Lehmann's bounds on two ³Σ⁺ levels of He₂H₂⁴⁺ (line with spacings R, 3R/2 and R, R = 1.5 bohr)

Two electrons move in the continuum around fixed nuclei: He(1), He(2), H(1) and H(2) lie on a line in that order, with spacings R, 3R/2 and R, where R = 1.5. In atomic units Ĥ = h₁ + h₂ + 1/r₁₂, with h = −∇²/2 − 2/r_He(1) − 2/r_He(2) − 1/r_H(1) − 1/r_H(2). Energies omit the nuclear repulsion, 1/1.5 + 4/1.5 + 2/2.25 + 2·2/3.75 + 2/5.25 ≈ 5.670. The point group is C∞v, of whose rotations about the z axis only multiples of 45° are used to sort the states. In the sector ³Σ⁺ (totally symmetric), the levels are E₀ ≤ E₁ ≤ …, with each multiplet counted once. Enclose the lowest few together.

Energy bounds are rounded outwards (lower ones and ρ down, upper ones up), and certified gaps are rounded up. The height above E₀ and its percentage come from the printed bounds.

The states of h below −1.06 are counted by the eigenvalues above 1 of its Birman–Schwinger kernel. Expanding that in 1540 Sturmians, with a bound on the rest, shows that eigenvalue number 19 is at most 0.966, so there are only 18: 8×σ + 4×π + δ. Gaussian orbitals |i⟩ approximate those, and 4×σ + 2×π more allow for correlation. Bounds on their residuals prove h ≥ Σ eᵢ|i⟩⟨i| − 1.06(1 − P), where P projects on all 26. These are the main ones used below, with their radius about the centre of charge, their mean inverse distance from each kind of centre (which shows where they sit) and their e:

orbital | √⟨r²⟩ | ⟨1/r_He(1)⟩ | ⟨1/r_He(2)⟩ | ⟨1/r_H(1)⟩ | ⟨1/r_H(2)⟩ | e
1σ | 1.41 | 1.18 | 1.59 | 0.37 | 0.24 | −4.235
2σ | 1.80 | 1.59 | 1.21 | 0.36 | 0.23 | −3.396
3σ | 2.22 | 0.31 | 0.50 | 1.18 | 0.70 | −2.480
4σ | 2.7 | 0.36 | 0.55 | 0.55 | 0.75 | −1.843
5σ | 2.7 | 0.53 | 0.50 | 0.42 | 0.38 | −1.661
6σ | 3.4 | 0.60 | 0.49 | 0.26 | 0.23 | −1.448
7σ | 3.3 | 0.38 | 0.39 | 0.61 | 0.40 | −1.268

Without repulsion a configuration has its bare energy, the sum of its e. A state with an electron outside P is only known to lie above −4.235 − 1.06 = −5.295, a ceiling on every bound from these orbitals. Bazley's projection restores part of the repulsion: by Cauchy–Schwarz, 1/r₁₂ is at least the operator that is (Q r₁₂ Q)⁻¹ on a set Q of configurations and 0 elsewhere, so that replacement lowers every level.

Alone in Q, a configuration is lifted by 1/⟨r₁₂⟩, which is less than its true ⟨1/r₁₂⟩, while the others stay at their bare energies. The lowest few are:

sector | configuration | bare | ⟨r₁₂⟩ | bare + 1/⟨r₁₂⟩ | ⟨1/r₁₂⟩
³Σ⁺ | 1σ 2σ | −4.235 − 3.396 = −7.631 | 1.771 | −7.07 | 0.638
³Σ⁺ | 1σ 3σ | −4.235 − 2.480 = −6.715 | 3.055 | −6.39 | 0.378
³Σ⁺ | 1σ 4σ | −4.235 − 1.843 = −6.078 | 3.181 | −5.76 | 0.400
³Σ⁺ | 1σ 5σ | −4.235 − 1.661 = −5.896 | 2.714 | −5.53 | 0.454
³Σ⁺ | 2σ 3σ | −3.396 − 2.480 = −5.876 | 3.410 | −5.58 | 0.348
³Σ⁺ | 1σ 6σ | −4.235 − 1.448 = −5.683 | 2.773 | −5.32 | 0.445
³Σ⁺ | 1σ 7σ | −4.235 − 1.268 = −5.503 | 3.633 | −5.23 | 0.355

That projection supplies a ρ ≤ Eₙ. Take the lowest n Ritz functions ψ of K correlated Gaussians, with upper bounds λ and residuals r = (Ĥ − λ)ψ. If their matrix of (Ĥ − x)(Ĥ − ρ) has k negative eigenvalues, then at least k levels lie between x and ρ, so Eₙ₋ₖ > x. That is Lehmann's bound. Even with half its kinetic energy, h is certified to stay above −7.1. So with T the electrons' kinetic energy and any s > 0, Ĥ + c ≥ (T + s)/2 for c = 14.2 + s/2. Dividing the product by Ĥ + c gives a weighted bound, in which (ρ + c)μ takes the place of ‖r‖² when x is near λ, for a certified μ ≥ 2⟨r|(T + s)⁻¹|r⟩. For comparison, "one by one" estimates the gap from applying that to single functions from the top down, each taking as its ρ the better of the result for the level above and Bazley's bound on it.

³Σ⁺ has 12·11/2 (σ⊗σ) + 6·5/2 (π⊗π) = 81 configurations. With Q made from the lowest orbitals:

orbitals | size of Q | E₀ ≥ | E₁ ≥ | E₂ ≥
2 | 1 | −7.067 | −6.715 | −6.078
3 | 3 | −7.062 | −6.379 | −6.078
7 | 10 | −7.055 | −6.368 | −5.740
12 | 16 | −7.047 | −6.367 | −5.738
18 | 34 | −7.042 | −6.366 | −5.724
22 | 55 | −7.039 | −6.364 | −5.722
26 | 81 | −7.022 | −6.362 | −5.714

Take n = 2, ρ = −5.714, s = 5 and c = 16.7. In brackets is each Ritz value's gap to its weighted lower bound, with both rounded outwards:

K | λ₀ | λ₁ | seconds
8 | −6.886 (1.808) | −6.247 (2.048) | 0.3
16 | −6.976 (0.473) | −6.315 (0.846) | 0.6
32 | −7.003 (0.121) | −6.345 (0.354) | 1.3
64 | −7.008 (0.026) | −6.3551 (0.0630) | 3.1
128 | −7.0100 (0.0025) | −6.3567 (0.0084) | 10
256 | −7.01015 (0.00032) | −6.35695 (0.00087) | 39

At K = 256, the certified gaps compare with the estimates from the matrix's diagonal alone:

level | ‖r‖²/(ρ − λ) | unweighted gap | μ(ρ + c)/(ρ − λ) | weighted gap | one by one
E₀ | 0.330/1.29615 ≈ 0.25 | 0.26 | 3.61×10⁻⁵·10.986/1.29615 ≈ 0.00031 | 0.00032 | 0.00057
E₁ | 0.244/0.64295 ≈ 0.38 | 0.38 | 5.02×10⁻⁵·10.986/0.64295 ≈ 0.00086 | 0.00087 | 0.00086

level | leading configurations (uncertified) | best enclosure | height above E₀
E₀ | 1σ 2σ 99% | [−7.01047, −7.01015] | —
E₁ | 1σ 3σ 96% | [−6.35782, −6.35695] | [0.65233, 0.65352] (±0.091%)